Three-index conditions on a few orbitals: disulfur difluoride (FSSF), (6e, 6o)

The model geometry is C2, with these bond lengths in Å: S1–F1, S2–F2 1.65; S1–S2 1.92. Angle: F1–S1–S2 108°. Dihedral: F1–S1–S2–F2 −89°. H is the Coulomb Hamiltonian of 6 electrons in the 6 natural orbitals of a ¹A CASSCF/cc-pVDZ solution, with 22 inner orbitals (11 a, 11 b) kept full. This finite model is defined by its integrals in double precision, and its lower bounds say nothing about the continuum.

Orbitals (C2 labels; main atomic weights):
1 (a): σ(S1–S2); S 3p 92%
2 (a): σ(S–F); F 2p 72%, S 3p 26%
3 (b): σ(S–F); F 2p 71%, S 3p 26%
4 (b): σ*(S–F); S 3p 54%, F 2p 22%, non-valence 11%
5 (a): σ*(S–F); S 3p 54%, F 2p 22%, non-valence 15%
6 (b): σ*(S1–S2); S 3p 71%, S 3s 9%, non-valence 17%

The determinant Φ with occupations |222000⟩ lies at −993.8649 hartree. E is H's lowest singlet eigenvalue, in millihartree (mEh) from there, and −E will be called the correlation energy. On which orbitals must T1 and T2′ be imposed to mend the DQG lower bound?

Energy bounds are rounded outwards (lower ones down, upper ones up). The gaps and percentages that follow come from the printed numbers.

⟨H⟩ is linear in the one- and two-electron density matrices (the moments), so its minimum under conditions that every state obeys is a lower bound, here certified in interval arithmetic. The minimizing moments are called the optimum. With annihilators a, occupations n = a†a and their total N, ⟨B†B⟩ ≥ 0 for any linear combination B of monomials aa (D), a†a† (Q) or a†a (G). For aaa (T1) or a†aa (T2), the three-electron terms cancel in ⟨B†B + BB†⟩ ≥ 0. T2′ is ⟨B†B + CC†⟩ ≥ 0, where C is of type a†aa and B adds single annihilators to it. The moments are spin-invariant, and obey the sum rules ⟨X(N − 6)⟩ = ⟨XS_z⟩ = 0 for X = 1 or a†a.

Full CI (92 ¹A functions) gives a state Ψ with the leading weights |222000⟩ 0.958, |211110⟩ 0.016, |022002⟩ 0.0046, |202020⟩ 0.0042, |220200⟩ 0.0041, |220020⟩ 0.0038 and occupations 1.983, 1.966, 1.966, 0.036, 0.034, 0.014. Ψ proves E ≤ −67.1746 and is numerically exact, so a lower bound's gap to that is its own slack. DQG gives E ≥ −67.996 in 0.2 s, a gap of 0.8214 mEh, or 1.2% of the correlation energy.

Restricted to k orbitals, T1 and T2′ are matrices with one row for each operator, or k(2k² − k + 1) spin-adapted rows. The DQG optimum, with (uncertified) occupations 1.983, 1.966, 1.966, 0.036, 0.034, 0.015, violates them by over 10⁻⁵ on 3 of the 15 pairs, 13 of the 20 triples and 15 of the 15 quadruples of orbitals. An eigenvalue is the least value of a condition's mean square over B with coefficients of norm 1. Each line below adds the conditions on one of the most violated sets to DQG, or on all sets of a size at once, as separate matrices.
orbitals | rows | lowest eigenvalue | E ≥ | DQG gap closed
{4,6} | 14 | −0.00013 | −67.994 | 0.2%
{1,2} | 14 | −0.00005 | −67.996 | 0%
{1,4,6} | 48 | −0.00056 | −67.940 | 6.8%
{1,2,3} | 48 | −0.00055 | −67.985 | 1.3%
{2,3,5} | 48 | −0.00042 | −67.977 | 2.3%
{1,2,4,6} | 116 | −0.0012 | −67.669 | 40%
{1,3,5,6} | 116 | −0.00093 | −67.908 | 11%
{1,2,3,4} | 116 | −0.00072 | −67.968 | 3.4%
{1,2,3,6} | 116 | −0.00064 | −67.934 | 7.5%
all pairs | 210 | – | −67.994 | 0.2%
all triples | 960 | – | −67.892 | 13%
all quadruples | 1740 | – | −67.563 | 53%

Now grow the best of those quadruples, 1 [σ(S1–S2)], 2 [σ(S–F)], 4 [σ*(S–F)] and 6 [σ*(S1–S2)], by adding each time the orbital that exposes the lowest eigenvalue. The DQG optimum violates T1 on the set. For B = a₆↑a₄↑a₁↓ (braces are anticommutators), {B†, B} = n₁↓n₄↑n₆↑ + (1−n₁↓)(1−n₄↑)(1−n₆↑) = 1 − n₁↓ − n₄↑ − n₆↑ + n₁↓n₄↑ + n₁↓n₆↑ + n₄↑n₆↑ has the mean 0.0002 in Ψ, but −0.0005 in that optimum.
The DQG optimum violates T2′ on the set. Take B₁ = a†₂↓a₄↓a₁↑ and B₂ = a†₁↓a₆↓a₁↑.
rounded mean of | Ψ | DQG
{B₁†, B₁} = n₁↑(1−n₂↓)n₄↓ + (1−n₁↑)n₂↓(1−n₄↓) = n₂↓ − n₁↑n₂↓ + n₁↑n₄↓ − n₂↓n₄↓ | 0.0140 | 0.0130
{B₂†, B₂} = n₁↑(1−n₁↓)n₆↓ + (1−n₁↑)n₁↓(1−n₆↓) | 0.0005 | 0.0002
{B₁†, B₂} = −[n₁↑ + (1−n₁↑)]a†₁↓a†₄↓a₆↓a₂↓ = −a†₁↓a†₄↓a₆↓a₂↓ | 0.0018 | 0.0027
In the last column the cross term's size exceeds the Cauchy–Schwarz limit √(0.0130×0.0002) = 0.0016. For B = B₁ − 4B₂, ⟨B†B + BB†⟩ = 0.0130 + 16×0.0002 − 8×0.0027 = −0.0054, against 0.0076 in Ψ. With 116 rows on {1,2,4,6} (0.3 s), E ≥ −67.669: 40% of the DQG gap is closed.

Adding orbital 3 or 5 would expose an eigenvalue of −0.00069 or −0.0011, so 5 [σ*(S–F)] is next. The previous optimum violates T1 on the enlarged set. Take B₁ = a₅↓a₅↑a₁↑, B₂ = a₄↓a₄↑a₁↑, B₃ = a₆↑a₄↓a₁↑ and B₄ = a₆↓a₆↑a₁↑.
rounded mean of | Ψ | optimum
{B₁†, B₁} = n₁↑n₅↑n₅↓ + (1−n₁↑)(1−n₅↑)(1−n₅↓) = 1 − n₁↑ − n₅↑ − n₅↓ + n₁↑n₅↑ + n₁↑n₅↓ + n₅↑n₅↓ | 0.01637 | 0.01660
{B₂†, B₂} = n₁↑n₄↑n₄↓ + (1−n₁↑)(1−n₄↑)(1−n₄↓) | 0.01282 | 0.01324
{B₃†, B₃} = n₁↑n₄↓n₆↑ + (1−n₁↑)(1−n₄↓)(1−n₆↑) | 0.00175 | 0.00162
{B₄†, B₄} = n₁↑n₆↑n₆↓ + (1−n₁↑)(1−n₆↑)(1−n₆↓) | 0.00070 | 0.00087
{B₁†, B₂} = [n₁↑ + (1−n₁↑)]a†₅↑a†₅↓a₄↓a₄↑ = a†₅↑a†₅↓a₄↓a₄↑ | 0.00795 | 0.00764
{B₁†, B₃} = [n₁↑ + (1−n₁↑)]a†₅↑a†₅↓a₆↑a₄↓ = a†₅↑a†₅↓a₆↑a₄↓ | −0.00153 | −0.00097
{B₁†, B₄} = [n₁↑ + (1−n₁↑)]a†₅↑a†₅↓a₆↓a₆↑ = a†₅↑a†₅↓a₆↓a₆↑ | 0.00084 | 0.00205
{B₂†, B₃} = −[n₁↑n₄↓ − (1−n₁↑)(1−n₄↓)]a†₄↑a₆↑ = (1 − n₁↑ − n₄↓)a†₄↑a₆↑ | −0.00415 | −0.00411
{B₂†, B₄} = [n₁↑ + (1−n₁↑)]a†₄↑a†₄↓a₆↓a₆↑ = a†₄↑a†₄↓a₆↓a₆↑ | 0.00209 | 0.00246
{B₃†, B₄} = −[n₁↑n₆↑ − (1−n₁↑)(1−n₆↑)]a†₄↓a₆↓ = (1 − n₁↑ − n₆↑)a†₄↓a₆↓ | −0.00100 | −0.00112
For B = B₁ − B₂ − 5B₃ − 4B₄, the last column gives ⟨B†B + BB†⟩ = 0.01660 + 0.01324 + 25×0.00162 + 16×0.00087 − 2×0.00764 + 10×0.00097 − 8×0.00205 − 10×0.00411 + 8×0.00246 − 40×0.00112 = −0.00394, against 0.01204 in Ψ.
The previous optimum violates T2′ on the enlarged set. Take B₁ = a†₅↓a₆↑a₄↑ and B₂ = a†₄↓a₆↑a₅↑.
rounded mean of | Ψ | optimum
{B₁†, B₁} = n₄↑(1−n₅↓)n₆↑ + (1−n₄↑)n₅↓(1−n₆↑) = n₅↓ − n₄↑n₅↓ + n₄↑n₆↑ − n₅↓n₆↑ | 0.00818 | 0.00766
{B₂†, B₂} = (1−n₄↓)n₅↑n₆↑ + n₄↓(1−n₅↑)(1−n₆↑) | 0.00837 | 0.00714
{B₁†, B₂} = −[n₆↑ + (1−n₆↑)]a†₄↑a†₄↓a₅↓a₅↑ = −a†₄↑a†₄↓a₅↓a₅↑ | −0.00795 | −0.00764
In the last column the cross term's size exceeds the Cauchy–Schwarz limit √(0.00766×0.00714) = 0.00740. For B = B₁ + B₂, ⟨B†B + BB†⟩ = 0.00766 + 0.00714 − 2×0.00764 = −0.00048, against 0.00065 in Ψ. With 230 rows on {1,2,4,5,6} (0.4 s), E ≥ −67.509: 59% of the DQG gap is closed.

Orbital 3 [σ(S–F)] comes last. The previous optimum violates T1 on the enlarged set. Take B₁ = a₆↑a₄↑a₂↑ and B₂ = a₆↑a₅↑a₃↑.
rounded mean of | Ψ | optimum
{B₁†, B₁} = n₂↑n₄↑n₆↑ + (1−n₂↑)(1−n₄↑)(1−n₆↑) = 1 − n₂↑ − n₄↑ − n₆↑ + n₂↑n₄↑ + n₂↑n₆↑ + n₄↑n₆↑ | 0.00849 | 0.00856
{B₂†, B₂} = n₃↑n₅↑n₆↑ + (1−n₃↑)(1−n₅↑)(1−n₆↑) | 0.00833 | 0.00772
{B₁†, B₂} = [n₆↑ + (1−n₆↑)]a†₂↑a†₄↑a₅↑a₃↑ = a†₂↑a†₄↑a₅↑a₃↑ | 0.00840 | 0.00819
In the last column the cross term's size exceeds the Cauchy–Schwarz limit √(0.00856×0.00772) = 0.00813. For B = B₁ − B₂, ⟨B†B + BB†⟩ = 0.00856 + 0.00772 − 2×0.00819 = −0.00010, against 0.00002 in Ψ.
The previous optimum violates T2′ on the enlarged set. Take B₁ = a†₃↓a₆↑a₂↑, B₂ = a†₂↓a₆↑a₃↑ and B₃ = a†₃↓a₃↑a₂↑.
rounded mean of | Ψ | optimum
{B₁†, B₁} = n₂↑(1−n₃↓)n₆↑ + (1−n₂↑)n₃↓(1−n₆↑) = n₃↓ − n₂↑n₃↓ + n₂↑n₆↑ − n₃↓n₆↑ | 0.00837 | 0.00895
{B₂†, B₂} = (1−n₂↓)n₃↑n₆↑ + n₂↓(1−n₃↑)(1−n₆↑) | 0.00853 | 0.00824
{B₃†, B₃} = n₂↑n₃↑(1−n₃↓) + (1−n₂↑)(1−n₃↑)n₃↓ | 0.00016 | 0.00004
{B₁†, B₂} = −[n₆↑ + (1−n₆↑)]a†₂↑a†₂↓a₃↓a₃↑ = −a†₂↑a†₂↓a₃↓a₃↑ | −0.00825 | −0.00843
{B₁†, B₃} = [n₂↑(1−n₃↓) − (1−n₂↑)n₃↓]a†₆↑a₃↑ = (n₂↑ − n₃↓)a†₆↑a₃↑ | −0.00002 | 0.00014
{B₂†, B₃} = −[n₃↑ + (1−n₃↑)]a†₃↓a†₆↑a₂↓a₂↑ = −a†₃↓a†₆↑a₂↓a₂↑ | 0.00002 | 0.00020
For B = B₁ + B₂ − B₃, the last column gives ⟨B†B + BB†⟩ = 0.00895 + 0.00824 + 0.00004 − 2×0.00843 − 2×0.00014 − 2×0.00020 = −0.00031, against 0.00056 in Ψ. With 402 rows on {1,2,3,4,5,6} (0.8 s), E ≥ −67.1783: 99.5% of the DQG gap is closed, and 0.0037 mEh (0.0055% of the correlation energy) is left.

Leaving one orbital out loses part of the full gain, from DQG to T1 and T2′ on all orbitals:
orbital | occupation in Ψ | E ≥ | share of the full gain lost
1 [σ(S1–S2)] | 1.983 | −67.700 | 64%
2 [σ(S–F)] | 1.966 | −67.552 | 46%
3 [σ(S–F)] | 1.966 | −67.509 | 40%
4 [σ*(S–F)] | 0.036 | −67.643 | 57%
5 [σ*(S–F)] | 0.034 | −67.539 | 44%
6 [σ*(S1–S2)] | 0.014 | −67.724 | 67%

So 5 of the 6 orbitals, with 57% of the rows, bring 60% of what all 6 gain.